Temple and Schur bounds for Fe₃ as a sulfide-bridged linear trimer

Sites 1, 3 are Fe²⁺ (s = 2); site 2 is Fe³⁺ (s = 5/2). H = Σ J Sᵢ·Sⱼ over 3 bonds (model values, cm⁻¹):
J = 170 on 2–3
J = 150 on 1–2
J = 70 on 1–3
Bound E(S), the lowest energy of total spin S, and find the ground state's spin.

Bounds are rounded outwards (lower ones down, upper ones up), and the squared elements w and the terms of Schur's sum are rounded up. Errors and differences come from the printed numbers.

With S(…) summing spins, H is H₀ = 70 S₁·S₃ + 150 S(1,3)·S₂ plus V = 20 S₂·S₃. If S(1,3) has spin a, H₀ has Kambe's levels ε = −40 a(a+1) + 75 S(S+1) − 1076.25. Also 20 S₂·S₃ ≥ −20×2×(5/2 + 1) = −140.

By Weyl, a sector's nth level is at least its nth ε − 140; ρ is this bound for n = 2. Its first Kambe state has ⟨H⟩ = η ≥ E, where each bond of V adds J × projection factors × the dot product of the groups it joins. V's squared elements w to other states follow from 6j symbols, and only nonzero ones are listed. Temple gives E ≥ η − Σw/(ρ − η) if η < ρ. The Schur complement gives E ≥ L if L < ρ and Σ w/(ε − 140 − L) ≤ η − L.

S = 3/2, 4 multiplets: a = 4 at ε = −1595, 3 at −1275, 2 at −1035, 1 at −875.
  η = −1595 + 20×(1/2)×(−25/2) = −1720, and ρ = −1415.
  To a = 3 at −1275: w = 20²×135/112 < 482.2
  Temple: E ≥ −1720 − 482.2/305 ≥ −1721.59.
  Schur: L = −1721.58 works, as 482.2/306.58 ≤ 1.573 ≤ 1.58.

S = 1/2, 2 multiplets: a = 3 at ε = −1500, 2 at −1260.
  η = −1500 + 20×(1/2)×(−10) = −1600, and ρ = −1400.
  To a = 2 at −1260: w = 20²×1 = 400
  Temple: E ≥ −1600 − 400/200 ≥ −1602.00.
  Schur: L = −1601.99 works, as 400/201.99 ≤ 1.981 ≤ 1.99.

Diagonalization certifies −1721.34296 ≤ E(3/2) ≤ −1721.34295. Errors from that upper end, relative to η − E ≈ −1720 + 1721.34295 = 1.34295, with Schur and Ritz keeping the lowest Kambe states exactly:
  Weyl: ≥ −1735 (1017%)
  Temple: ≥ −1721.59 (18%)
  1 state: ≥ −1721.58 (18%), ≤ −1720 (100%)
  2 states: ≥ −1721.3443 (0.10%), ≤ −1721.3343 (0.64%)
  3 states: ≥ −1721.34297 (<0.01%), ≤ −1721.34291 (<0.01%)
Second-order perturbation theory, −1720 − 482.2/320 ≈ −1721.51, is too low by 12% of η − E.

For other spins Weyl gives E(5/2) ≥ −1360 from a = 4, E(7/2) ≥ −835 from a = 4, E(9/2) ≥ −160 from a = 4, and no less for the rest. So S = 3/2 is lowest, by between −1601.99 + 1721.34295 = 119.35295 and −1600 + 1721.34296 = 121.34296 cm⁻¹.